Branching on symmetry in a 2-RDM bound: 8 electrons in 6 orbitals of the molecule O=C=C[SiH3] with its C3–Si bond stretched to 3.55 Å

The molecule C₂H₄OSi (SMILES O=C=C[SiH3], with its heavy atoms numbered from the left), with its C3–Si bond stretched from 1.88 to 3.55 Å. Bond lengths in Å: C2–C3 1.29. We keep 8 electrons in 6 localized RHF/6-31G orbitals, and freeze the other 30. Filled in the mean field: 1 = sp(O), 2 = p(O), 3 = π(C2–C3), 4 = σ(C3–Si). Empty: 5 = σ*(C3–Si), 6 = π*(C2–C3).

H = Σ h_pq E_pq + ½ Σ (pq|rs)(E_pq E_rs − δ_qr E_ps), where E_pq = a_p†a_q + b_p†b_q, and a and b annihilate up and down electrons. Our bounds are for this finite model, defined by these rounded integrals, with h_pq = h_qp, (pq|rs) = (qp|rs) = (rs|pq) and all others zero. Repulsion integrals under 2 were replaced by their mean field. All energies are in millihartree.
h11 = −3780, h22 = −3443, h33 = −2550, h44 = −2161, h55 = −1538, h66 = −2477, h14 = −5, h15 = 14, h23 = −138, h26 = 261, h36 = −177, h45 = −468
(11|11) = 882, (11|22) = 684, (11|33) = 235, (11|44) = 171, (11|55) = 137, (11|66) = 353, (22|22) = 699, (22|33) = 282, (22|44) = 198, (22|55) = 151, (22|66) = 399, (33|33) = 472, (33|44) = 348, (33|55) = 238, (33|66) = 453, (44|44) = 388, (44|55) = 302, (44|66) = 322, (55|55) = 325, (55|66) = 220, (66|66) = 496
(12|12) = 94, (13|13) = 2, (15|15) = 2, (16|16) = 23, (23|23) = 14, (24|24) = 2, (26|26) = 81, (34|34) = 21, (35|35) = 8, (36|36) = 124, (45|45) = 103, (46|46) = 16, (56|56) = 7
(11|15) = −6, (11|23) = 5, (11|26) = −165, (11|36) = 71, (11|45) = 35, (22|15) = −4, (22|23) = 18, (22|26) = −139, (22|36) = 83, (22|45) = 45, (33|14) = 2, (33|23) = 2, (33|26) = 62, (33|36) = −21, (33|45) = 116, (44|23) = −13, (44|26) = 42, (44|36) = −57, (44|45) = 88, (55|23) = −10, (55|26) = 22, (55|36) = −41, (55|45) = −4, (66|14) = 2, (66|23) = 19, (66|26) = 31, (66|36) = 39, (66|45) = 105
(12|13) = −7, (12|16) = −44, (13|16) = 5, (15|26) = 2, (16|46) = 2, (23|26) = 7, (23|36) = 39, (23|45) = −8, (24|34) = −4, (24|35) = −2, (24|46) = 5, (24|56) = 3, (25|34) = −3, (25|35) = −2, (25|46) = 2, (26|36) = −7, (26|45) = 19, (34|35) = 12, (34|46) = −14, (34|56) = −10, (35|46) = −9, (35|56) = −6, (36|45) = −33, (46|56) = 10

We want a narrow window on the energy E of the lowest singlet. Does symmetry help more than further positivity conditions? The variational 2-RDM (two-electron reduced density matrix) lower bound, or bootstrap, is a semidefinite program. Its unknowns are the one- and two-body moments (expectation values), and it minimizes ⟨H⟩ under conditions that the true state meets. The moments that it finds, the minimizer, need not be those of any state. They can be taken real, and averaged over spin rotations and the changes of orbitals' signs that leave H unchanged. We start with the sum rules ⟨N⟩ = 8, ⟨E_pq N⟩ = 8⟨E_pq⟩ and ⟨S²⟩ = 0, and with ⟨O†O⟩ ≥ 0 for every O that removes two electrons (the P condition), adds two (Q) or moves one (G). Our plan from the start is to branch on a symmetry. In the first step we compare that with some cheap conditions, and then we set a target for the gap. At each later step we try further conditions, going on to larger ones, up to a limit, if none gains much. We shortlist them by their results, and from that list keep the cheapest that meets the target, or else the cheapest that gains at least half as much as the best.

For orbital 1, say, α1 = a1†a1, β1 = b1†b1, α1′ = 1 − α1, n1 = E11, m1 = 2 − n1, S1 is its spin, and z1, s1 and d1 project on zero, single and double occupation. A configuration lists the number of electrons in each orbital. The upper bound comes from a trial state, here the lowest singlet eigenvector, at −14074.958. Its main configurations, with their weights rounded down, are 222200 90.2%, 222020 5.2%, 220202 1.8%, 222110 1.0%, 221111 0.54%, 202202 0.32%. Numbers are computed in floating point unless they are called proved. Proved bounds are rounded outwards. Unproved energies and gains can be off by 1 in their last digit, as we round them so that they add up. Working uses the printed numbers, an expectation value given without working uses the unrounded moments, and a 0 may be a small number rounded.

Step 1. P, Q and G give −14078.391, which leaves a gap of 3.433. We show a few of the moments, rounded, in units of 10⁻⁴. We mostly pick ones that differ a lot from the trial state's, or that a test below depends on.
moment | meaning | trial state | minimizer
d6 | π*(C2–C3) doubly occupied | 255 | 289
m2n5 | holes in p(O) times electrons in σ*(C3–Si) | 45 | 235
n5n6 | electrons in σ*(C3–Si) times electrons in π*(C2–C3) | 152 | 467
S3·S5 | spin correlation of π(C2–C3) and σ*(C3–Si) | 7 | −45
S4·S6 | spin correlation of σ(C3–Si) and π*(C2–C3) | 13 | 48
E62² | a pair from p(O) to π*(C2–C3) | −1184 | −1382
E53E64 | electrons from π(C2–C3) to σ*(C3–Si) and from σ(C3–Si) to π*(C2–C3) | 497 | 728
Against the trial state, the minimizer changes the terms of H that move no electrons by +6.41. Among the others, it saves most on moving a pair from p(O) to π*(C2–C3) (−1.60), then two electrons from π(C2–C3) and σ(C3–Si) to σ*(C3–Si) and π*(C2–C3) (−1.50), then a pair from π(C2–C3) to π*(C2–C3) (−1.41).
With K = n5 + n6 electrons excited, ⟨K(K − 1)⟩/⟨K⟩ would be 1 for double excitations alone. It is 1.02 in the trial state and 1.26 in the minimizer, whose excitations come in larger bunches.

To find the numbered tests, we scan thousands of simple inequalities at the minimizer, and pick a few that it breaks, favouring short ones with a large estimated gain.

(1) The spin of σ(C3–Si) can couple to π*(C2–C3) only while that holds one electron, and S4·S6 is −¾ in a singlet and ¼ in a triplet. So S4·S6 ≤ ¼ s6.
⟨¼ s6 − S4·S6⟩ = ¼(74) − 48 = −29.5, which is impossible. The trial state gives 8.7. Mixing in 29.5/38.2 ≈ 77% of the trial state would repair it, so alone it can close at most that much of the gap.

Erdahl's T1 condition is ⟨O†O + OO†⟩ ≥ 0 for any sum O of products of three annihilators. The three-body terms cancel. T2 is like T1, but for products of a creator followed by two annihilators. Three sets in braces give the orbitals for each of O's three factors. We can ask that a few orbitals have a positive reduced density matrix, with only the electron numbers and spins that the other orbitals can complete. Its higher moments are new unknowns, shared with any other condition on those orbitals.
A condition's cost is its number of Lagrange multipliers: one for an equation or inequality, and r(r + 1)/2 for each spin block with r rows, which makes 2034 for P, Q and G. Its least eigenvalue is that of its matrix at the current minimizer, in the moments' units, with a row for each distinct product of operators. Its gain is the rise in the bound when we add it and solve again. A density matrix has a row for each allowed state. Higher moments are chosen to make the least eigenvalue as large as possible, even where kept conditions share them.
To search for good orbitals for a type of condition, we estimate the gains of many choices, solve with up to three of the most promising, and list the best. Other candidates may just take the orbitals of a numbered test. In all we solve with 10 conditions, and list 5.
condition | cost | least eigenvalue | gain
(1) alone | 1 | – | 0.260
(1) for every choice of orbitals | 30 | – | 0.260
density matrix of {4,5,6} | 91 | −5.3 | 0.752
T2 on {6}†{4,5}{2,3,6} | 99 | −82 | 1.004
T1 on {3,6}{3,6}{2,3,4,5} | 111 | −55 | 0.822

Now consider symmetry. Every term of H changes the number of electrons in {1,4,5} by an even amount, so an eigenstate can be taken to have a definite parity there, which is that of the number of singly occupied orbitals.
{1,4,5} is even in the trial state, which requires four inequalities. The minimizer does worst on s1 + s4 − s5 ≥ 0, with ⟨s1 + s4 − s5⟩ = 0 + 187 − 305 = −118, which shows that it mixes in the other parity.

We can add the density matrix of such a set with both parities, or branch: solve once with only its even states and once with only its odd ones, and take the lower of the two bounds.
orbitals | both parities | even | odd | gain
{1,4,5} | −14078.208 | −14077.669 | −13984.054 | 0.722
As planned, we branch on {1,4,5}, which gains less than the best of the conditions above, even though we put a low cap on their cost. The density matrix with both parities already gives 0.183 of that gain. Adding all of T1 instead would gain 2.527 at a cost of 2695. The odd branch is already above the trial state, so only the even one needs more work, and its gap is 2.711. We set a target of 0.3. From now on, a density matrix keeps only the states that can occur in that branch.

Step 2.
moment | meaning | trial state | minimizer
m3n5 | holes in π(C2–C3) times electrons in σ*(C3–Si) | 111 | 226
m4n5 | holes in σ(C3–Si) times electrons in σ*(C3–Si) | 2375 | 2477
m4n6 | holes in σ(C3–Si) times electrons in π*(C2–C3) | 157 | 353
n5n6 | electrons in σ*(C3–Si) times electrons in π*(C2–C3) | 152 | 391
E63E54 | electrons from π(C2–C3) to π*(C2–C3) and from σ(C3–Si) to σ*(C3–Si) | 934 | 1243
⟨K(K − 1)⟩/⟨K⟩ is 1.28, against 1.02 in the trial state.

(2) This tests the amplitude for moving two electrons from π(C2–C3) and σ*(C3–Si) to σ(C3–Si) and π*(C2–C3) with the T1 operators u = b3a4a5, v = a3b4a5 and w = a4b4a6, writing (u,v) for ⟨u†v + vu†⟩.
(u,u) = ⟨β3α4α5 + β3′α4′α5′⟩ = ⟨½ n5 + ¼ m3m4 − ¼ m3n5 − ¼ m4n5 − ⅓ S3·S4 − ⅓ S3·S5 + ⅓ S4·S5⟩ = ½(1334) + ¼(198) − ¼(226) − ¼(2477) − ⅓(−28) − ⅓(18) + ⅓(−111) ≈ 7.1
(v,v) = ⟨α3β4α5 + α3′β4′α5′⟩ = ⟨½ n5 + ¼ m3m4 − ¼ m3n5 − ¼ m4n5 − ⅓ S3·S4 + ⅓ S3·S5 − ⅓ S4·S5⟩ = ½(1334) + ¼(198) − ¼(226) − ¼(2477) − ⅓(−28) + ⅓(18) − ⅓(−111) ≈ 93
(w,w) = ⟨α4β4α6 + α4′β4′α6′⟩ = ⟨½ n6 + z4 − ½ m4n6⟩ = ½(635) + 579 − ½(353) = 720
(u,v) = ⟨−a3†b4†b3a4⟩ = ⟨⅔ S3·S4⟩ = ⅔(−28) ≈ −18.7
(u,w) = ⟨−a6†b4†b3a5⟩ = ⟨−⅓ E43E65 − ⅙ E63E45⟩ = −⅓(670) − ⅙(−528) ≈ −135
(v,w) = ⟨a4†a6†a5a3⟩ = ⟨⅙ E43E65 − ⅙ E63E45⟩ = ⅙(670) − ⅙(−528) ≈ 200
For O = 5u − v + w, (O,O) = 25(7.1) + 93 + 720 − 10(−18.7) + 10(−135) − 2(200) = −572.5, which is impossible. The trial state gives 146. So alone it can close at most 572.5/718.5 ≈ 80% of the gap.

Braces limit O to some orbitals. Doublet or quartet limits O to that spin.
We solve with 13 conditions, and list 7.
condition | cost | least eigenvalue | gain
(2) alone | 1 | – | 0.310
(2) with any coefficients | 6 | −22 | 0.346
T1 on {2,3,6} | 37 | −11 | 0.123
quartet T2 on {4,5,6} | 45 | −15 | 0.209
density matrix of {4,5,6} | 80 | −3.8 | 0.586
T2 on {6}†{4,5}{2,3,6} | 99 | −42 | 0.584
T1 on {3,4}{5,6}{3,4,6} | 115 | −41 | 0.714
We keep the density matrix of {4,5,6}, and the gap falls to 2.125.

Step 3.
moment | meaning | trial state | minimizer
m3n5 | holes in π(C2–C3) times electrons in σ*(C3–Si) | 111 | 253
m4n5 | holes in σ(C3–Si) times electrons in σ*(C3–Si) | 2375 | 2528
m4n6 | holes in σ(C3–Si) times electrons in π*(C2–C3) | 157 | 343
n5n6 | electrons in σ*(C3–Si) times electrons in π*(C2–C3) | 152 | 378
E62² | a pair from p(O) to π*(C2–C3) | −1184 | −1351
⟨K(K − 1)⟩/⟨K⟩ is 1.26, against 1.02 in the trial state.

(3) This tests the amplitude for moving two electrons from π(C2–C3) and σ*(C3–Si) to σ(C3–Si) and π*(C2–C3) with the T1 operators u = b3a4a5, v = a3b4a5, w = a4b4a6 and x = a4b5a6.
(u,u) = ⟨β3α4α5 + β3′α4′α5′⟩ = ⟨½ n5 + ¼ m3m4 − ¼ m3n5 − ¼ m4n5 − ⅓ S3·S4 − ⅓ S3·S5 + ⅓ S4·S5⟩ = 11
(v,v) = ⟨α3β4α5 + α3′β4′α5′⟩ = ⟨½ n5 + ¼ m3m4 − ¼ m3n5 − ¼ m4n5 − ⅓ S3·S4 + ⅓ S3·S5 − ⅓ S4·S5⟩ = 85
(w,w) = ⟨α4β4α6 + α4′β4′α6′⟩ = ⟨½ n6 + z4 − ½ m4n6⟩ = 735
(x,x) = ⟨α4β5α6 + α4′β5′α6′⟩ = ⟨½ m4 − ¼ m4n5 − ¼ m4n6 + ¼ n5n6 − ⅓ S4·S5 + ⅓ S4·S6 − ⅓ S5·S6⟩ = 95
(u,v) = ⟨−a3†b4†b3a4⟩ = ⟨⅔ S3·S4⟩ = −10
(u,w) = ⟨−a6†b4†b3a5⟩ = ⟨−⅓ E43E65 − ⅙ E63E45⟩ = −133
(u,x) = ⟨−a6†b5†b3a5⟩ = ⟨−⅙ E63n5 − ⅓ E53E65⟩ = 26
(v,w) = ⟨a4†a6†a5a3⟩ = ⟨⅙ E43E65 − ⅙ E63E45⟩ = 189
(v,x) = 0
(w,x) = ⟨−b5†b4α4′ + b5†b4α6⟩ = ⟨−½ E54m4 + ⅓ E54n6 + ⅙ E64E56⟩ = −213
For O = 2u − v + w + x, (O,O) = 4(11) + 85 + 735 + 95 − 4(−10) + 4(−133) + 4(26) − 2(189) − 2(0) + 2(−213) = −233, which is impossible. The trial state gives 79.

T2′ extends T2 by letting each of its two squares add its own single annihilators, on any of the same orbitals, to O.
We solve with 11 conditions, and list 7.
condition | cost | least eigenvalue | gain
quartet T2 on {1,2} | 3 | 0.06 | 0.000
(3) with any coefficients | 10 | −37 | 0.404
T2′ on {1,2} | 81 | 0.03 | 0.000
T1 on {4,5}{4,5}{2,3,6} | 84 | −59 | 0.967
T1 on {3,4}{4,5}{5,6} | 88 | −44 | 0.478
T2′ on {3,6}†{5}{4,5} | 108 | −43 | 0.331
T1 on {3,4}{5,6}{3,4,6} | 115 | −42 | 0.453
We keep T1 on {4,5}{4,5}{2,3,6}, and the gap falls to 1.158.

Step 4.
moment | meaning | trial state | minimizer
m2m3 | holes in p(O) times holes in π(C2–C3) | 15 | 51
m2n5 | holes in p(O) times electrons in σ*(C3–Si) | 45 | 107
m3n6 | holes in π(C2–C3) times electrons in π*(C2–C3) | 892 | 911
E34E65 | electrons from σ(C3–Si) to π(C2–C3) and from σ*(C3–Si) to π*(C2–C3) | 31 | 81
E63E54 | electrons from π(C2–C3) to π*(C2–C3) and from σ(C3–Si) to σ*(C3–Si) | 934 | 1102
Against the trial state, the minimizer changes the terms of H that move no electrons by +2.16. Among the others, it saves most on moving two electrons from π(C2–C3) and σ(C3–Si) to σ*(C3–Si) and π*(C2–C3) (−1.09), then a pair from p(O) to π*(C2–C3) (−0.84), then an electron from p(O) to π*(C2–C3) (−0.50).

(4) This tests the amplitude for moving a pair from p(O) to π*(C2–C3) with the T1 operators u = a3a6b6, v = a4b5a6, w = a2a6b6 and x = a2b2a3.
(u,u) = ⟨α3α6β6 + α3′α6′β6′⟩ = ⟨½ m3 + d6 − ½ m3n6⟩ = 47
(v,v) = ⟨α4β5α6 + α4′β5′α6′⟩ = ⟨½ m4 − ¼ m4n5 − ¼ m4n6 + ¼ n5n6 − ⅓ S4·S5 + ⅓ S4·S6 − ⅓ S5·S6⟩ = 124
(w,w) = ⟨α2α6β6 + α2′α6′β6′⟩ = ⟨½ m2 + d6 − ½ m2n6⟩ = 206
(x,x) = ⟨α2β2α3 + α2′β2′α3′⟩ = ⟨1 − m2 − ½ m3 + z2 + ½ m2m3⟩ = 9685
(u,v) = ⟨−a3†b6†b5a4⟩ = ⟨−⅓ E34E65 − ⅙ E64E35⟩ = −28
(u,w) = ⟨−a3†a2 + a3†a2α6 + a3†a2β6⟩ = ⟨−½ E32 + ½ E32n6⟩ = 53
(u,x) = ⟨a6†b6†b2a2⟩ = ⟨½ E62²⟩ = −644
(v,w) = ⟨−a2†b6†b5a4⟩ = ⟨−⅓ E24E65 − ⅙ E64E25⟩ = 18
(v,x) = 0
(w,x) = ⟨−a6†b6†b2a3⟩ = ⟨−½ E62E63⟩ = −246
For O = 17u + 4v − 3w + x, (O,O) = 289(47) + 16(124) + 9(206) + 9685 + 136(−28) − 102(53) + 34(−644) − 24(18) + 8(0) − 6(−246) = −2960, which is impossible. The trial state gives 1482. So alone it can close at most 2960/4442 ≈ 67% of the gap.

We solve with 27 conditions, and list 11.
condition | cost | least eigenvalue | gain
(4) alone | 1 | – | 0.060
quartet T2 on {1,2} | 3 | 0.18 | 0.000
(4) with any coefficients | 10 | −9.2 | 0.079
T1 on {2,3,6} | 37 | −7.1 | 0.067
T2 on {1,2} | 39 | 0.13 | 0.000
T2′ on {2,3}†{4}{2,3} | 115 | −2.0 | 0.014
T1 on {3}{4,6}{2,3,4,5,6} | 120 | −12 | 0.034
density matrix of {2,3,4,6} | 159 | −2.0 | 0.565
T1 on {2,3,5,6} | 220 | −11 | 0.166
T2′ on {2,3}†{3,6}{2,3,6} | 274 | −5.3 | 0.092
T2′ on {2,3,4}†{2,3}{5,6} | 673 | −8.7 | 0.120
We keep the density matrix of {2,3,4,6}, and the gap falls to 0.593.

Step 5. The unit is now 10⁻⁵.
moment | meaning | trial state | minimizer
n5 | electrons in σ*(C3–Si) | 12826 | 13043
m4n5 | holes in σ(C3–Si) times electrons in σ*(C3–Si) | 23750 | 24046
S4·S5 | spin correlation of σ(C3–Si) and σ*(C3–Si) | −1026 | −1100
E34E65 | electrons from σ(C3–Si) to π(C2–C3) and from σ*(C3–Si) to π*(C2–C3) | 305 | 449
E63E54 | electrons from π(C2–C3) to π*(C2–C3) and from σ(C3–Si) to σ*(C3–Si) | 9343 | 10654

(5) This tests the amplitude for moving two electrons from σ(C3–Si) and σ*(C3–Si) to π(C2–C3) and π*(C2–C3) with the T1 operators u = a4a5b5, v = a3a5b6, w = a2a5b6 and x = a3b5a6.
(u,u) = ⟨α4α5β5 + α4′α5′β5′⟩ = ⟨½ m4 + d5 − ½ m4n5⟩ = 31
(v,v) = ⟨α3α5β6 + α3′α5′β6′⟩ = ⟨½ m3 − ¼ m3n5 − ¼ m3n6 + ¼ n5n6 + ⅓ S3·S5 − ⅓ S3·S6 − ⅓ S5·S6⟩ = 522
(w,w) = ⟨α2α5β6 + α2′α5′β6′⟩ = ⟨½ m2 − ¼ m2n5 − ¼ m2n6 + ¼ n5n6 + ⅓ S2·S5 − ⅓ S2·S6 − ⅓ S5·S6⟩ = 563
(x,x) = ⟨α3β5α6 + α3′β5′α6′⟩ = ⟨½ m3 − ¼ m3n5 − ¼ m3n6 + ¼ n5n6 − ⅓ S3·S5 + ⅓ S3·S6 − ⅓ S5·S6⟩ = 365
(u,v) = ⟨a3†b6†b5a4⟩ = ⟨⅓ E34E65 + ⅙ E64E35⟩ = 155
(u,w) = ⟨a2†b6†b5a4⟩ = ⟨⅓ E24E65 + ⅙ E64E25⟩ = −87
(u,x) = ⟨−a3†a6†a5a4⟩ = ⟨−⅙ E34E65 + ⅙ E64E35⟩ = −69
(v,w) = ⟨−a3†a2 + a3†a2α5 + a3†a2β6⟩ = ⟨−½ E32 + ⅙ E32n5 + ⅓ E32n6 − ⅙ E52E35 + ⅙ E62E36⟩ = −33
(v,x) = ⟨−a5†b6†b5a6⟩ = ⟨⅔ S5·S6⟩ = −340
(w,x) = 0
For O = 9u − 3v + w − x, (O,O) = 81(31) + 9(522) + 563 + 365 − 54(155) + 18(−87) − 18(−69) − 6(−33) + 6(−340) − 2(0) = −2399, which is impossible. The trial state gives 776. So alone it can close at most 2399/3175 ≈ 76% of the gap.

We solve with 28 conditions, and list 12. From a long list like this one we also drop some at random, but never the best of all.
condition | cost | least eigenvalue | gain
(5) alone | 1 | – | 0.011
T1 on {2,3,5,6} | 220 | 14 | 0.000
quartet T2 on {3,4,5,6} | 300 | −43 | 0.027
T2 on {1,2,3} | 423 | 0.62 | 0.000
T2′ on {1,2,3} | 606 | 0.62 | 0.000
T1 on {2,4,5,6}{3,4,5,6}{3,4,5,6} | 721 | −95 | 0.062
T1 on {3,4,5}{2,3,5,6}{2,4,5,6} | 796 | −99 | 0.075
T2 on {2,3,6}†{4,5}{2,3,6} | 837 | −53 | 0.111
T1 on {2,3,4,5,6} | 875 | −99 | 0.082
all of T1 | 2695 | −100 | 0.096
T2′ on {3,4,5,6} | 2928 | −149 | 0.068
quartet T2 | 4095 | −103 | 0.315
The last addition has cut the gain of T1 on {2,3,5,6} from 0.166 to 0.000. We keep quartet T2, and the gap falls to 0.278.

That meets the target. Without branching, the same additions and the density matrix of {1,4,5} with both parities would leave 0.342. For comparison, the even branch would leave 0.689 with all of T1 at a cost of 2695, or 0.052 with all of T2′ at a cost of 30201.

For the conditions that we kept, the Lagrange multipliers write H as a constant plus terms with nonnegative expectation values (a sum-of-squares certificate, too long to print). Rounding them and the trial state, checking in exact arithmetic and rounding the result outwards proves that the odd branch is at least −13984.055, and that −14075.237 ≤ E ≤ −14074.958.
Evaluating the certificate in the trial state shows where the remaining gap is, rounded so as to add up: 0.007 in Q, 0.175 in G, 0.006 in the density matrix of {1,4,5}, 0.008 in the density matrix of {4,5,6}, 0.009 in T1 on {4,5}{4,5}{2,3,6}, 0.027 in the density matrix of {2,3,4,6} and 0.046 in quartet T2. The other condition has under 0.001.